Certifying the spin gap of a C₁₁H₁₁ radical with one square in the Hubbard model

The molecule is C₁₁H₁₁, with the SMILES [CH2]C(=C)C(=CC=C)C1=CC=C1. Its 11 carbons, numbered in that order, have one π orbital each, and the 11 bonds are 1–2–3, 4–5–6–7, 8–9–10–11, 2–4, 4–8 and 8–11. The Hamiltonian is H = −t Σ hᵢⱼ + U Σ nᵢ↑nᵢ↓, where hᵢⱼ = Σσ (c†ᵢσ cⱼσ + h.c.) hops along a bond. Here t = 1 and U = 2, so energies are in units of t.

For 11 π electrons in this finite lattice model, E(S) is the lowest energy with total spin S. Which spin lies lowest, and by how much?

Bounds are rounded outwards (lower ones down, upper ones up). Gaps and percentages come from the rounded numbers.

The Hückel levels are ±2.315, ±1.780, ±1.414, ±0.686 and 0 (three times), so 11 free electrons leave an open shell, with three in the three orbitals at 0. That level is spanned by |1⟩ − |3⟩, |5⟩ − |7⟩ − |8⟩ + |10⟩ and |9⟩ − |11⟩. Atoms 1, 3, 4, 6, 9 and 11 form one sublattice, against five in the other, so Lieb's theorem gives S = 1/2, but not the size of the gap. The table has the first four of the six possible spins.

S | multiplets | free electrons | E(S) ≤ (Lanczos vector)
1/2 | 104,544 | −12.39 | −8.393
3/2 | 81,675 | −12.39 | −8.290
5/2 | 24,200 | −11.02 | −7.423
7/2 | 2,904 | −8.19 | −5.537

The trial states suggest Δ = E(3/2) − E(1/2) ≈ 0.103, but a positive lower bound on Δ needs a lower bound on E(3/2) above −8.393. We minimize ⟨H⟩ over moments for which ⟨A†B⟩ is a positive semidefinite matrix, and verify the dual solution in interval arithmetic. The sector enters as ⟨A†Z⟩ = 0 for Z = Σnᵢ − 11 and the total Sᶻ − S and S⁺, which annihilate a multiplet's top state. Moments are averaged over particle–hole conjugation and the four permutations of the atoms that preserve H. Rung 0 draws A and B from 1, cᵢσ, nᵢ, nᵢ↑nᵢ↓, cᵢ↑cᵢ↓ and the spins Sᵢ, and each later rung adds a family, all together with adjoints, spin-rotated images and i ↔ j.

rung | added | moments | seconds | E(1/2) ≥ | E(3/2) ≥ | Δ ≥ | Δ ≤
0 | – | 320 and 320 | 0.3 | −12.392 | −12.392 | −3.999 | 4.102
1 | nᵢ↓cᵢ↑ on the 11 atoms | 432 and 432 | 0.5 | −9.087 | −8.717 | −0.324 | 0.797
2 | Sᶻᵢcⱼ↑ + S⁻ᵢcⱼ↓ on the 11 bonds | 804 and 804 | 1.5 | −8.651 | −8.475 | −0.082 | 0.361
3 | Sᶻᵢcₖ↑ + S⁻ᵢcₖ↓ on the 12 pairs i, k two bonds apart | 1476 and 1476 | 7.7 | −8.511 | −8.401 | −0.008 | 0.221
4 | c†ⱼ↓cᵢ↑cᵢ↓ on the 11 bonds | 2214 and 2214 | 17 | −8.507 | −8.394 | −0.001 | 0.217
5 | nᵢcⱼ↑ on the 11 bonds | 3095 and 3095 | 37 | −8.483 | −8.354 | 0.039 | 0.193
6 | c†ᵢσ cⱼσ′ and cᵢσ cⱼσ′ on the 11 bonds | 3458 and 3458 | 47 | −8.477 | −8.351 | 0.042 | 0.187

Rung 5 is the first to prove Δ > 0 at these digits, and the last bracket is 141% as wide as the expected gap. For the other spins, rung 1 without the condition on S⁺ gives E(S) ≥ −7.705 for all S ≥ 5/2. So the ground state is a doublet, and these bounds put every other spin at least 0.042 higher. The differences of each rung's two lower bounds, 0.370, 0.176, 0.110, 0.113, 0.129 and 0.126 from rung 1 on, are only estimates. At rung 3, a rotation-invariant mixture with only ⟨S²⟩ ≥ 15/4 has 721 moments and gives E(3/2) ≥ −8.514, a loss of 0.113. Keeping Sᶻ = 3/2 but dropping the condition on S⁺ gives −8.402, a loss of 0.001.

Some uncertified moments at rung 6, beside the symmetry-averaged trial states', are:

moment | S = 1/2, optimum | S = 1/2, trial | S = 3/2, optimum | S = 3/2, trial
⟨Sᶻ₁⟩ | 0.211 | 0.277 | 0.285 | 0.282
⟨Sᶻ₂⟩ | −0.049 | −0.064 | −0.056 | −0.059
⟨Sᶻ₄⟩ | 0.020 | 0.028 | −0.012 | −0.024
⟨Sᶻ₅⟩ | −0.036 | −0.046 | 0.147 | 0.158
⟨Sᶻ₆⟩ | 0.012 | 0.016 | −0.037 | −0.048
⟨Sᶻ₇⟩ | −0.032 | −0.042 | 0.170 | 0.169
⟨Sᶻ₈⟩ | −0.042 | −0.046 | 0.109 | 0.121
⟨Sᶻ₉⟩ | 0.126 | 0.075 | 0.258 | 0.262
⟨h₁₂⟩ | 1.197 | 1.208 | 1.195 | 1.213
⟨h₂₄⟩ | 0.748 | 0.715 | 0.735 | 0.696
⟨h₄₅⟩ | 1.187 | 1.212 | 1.111 | 1.126
⟨h₄₈⟩ | 1.045 | 1.032 | 1.113 | 1.131
⟨h₅₆⟩ | 1.037 | 1.001 | 1.075 | 1.052
⟨h₆₇⟩ | 1.476 | 1.516 | 1.432 | 1.469
⟨h₈₉⟩ | 0.827 | 0.817 | 0.799 | 0.787
⟨h₉,₁₀⟩ | 1.014 | 1.016 | 1.046 | 1.064
electrons per orbital at −1.414 | 1.927 | 1.926 | 1.925 | 1.925
electrons per orbital at −0.686 | 1.847 | 1.848 | 1.824 | 1.863
electrons per orbital at 0.000 | 1.000 | 1.000 | 1.000 | 1.000
electrons per orbital at 0.686 | 0.153 | 0.152 | 0.176 | 0.137
electrons per orbital at 1.414 | 0.073 | 0.074 | 0.075 | 0.075

For other values of U the first rungs give these lower bounds on Δ.

U | E(1/2) ≤ | E(3/2) ≤ | difference | rung 1 | rung 2 | rung 3 | rung 4
1 | −10.177 | −10.144 | 0.033 | −0.106 | −0.035 | −0.002 | 0.001
4 | −5.912 | −5.704 | 0.208 | −0.603 | −0.138 | −0.017 | −0.007
8 | −3.495 | −3.305 | 0.190 | −0.605 | −0.146 | 0.012 | 0.017
16 | −1.853 | −1.744 | 0.109 | −0.387 | −0.098 | 0.029 | 0.031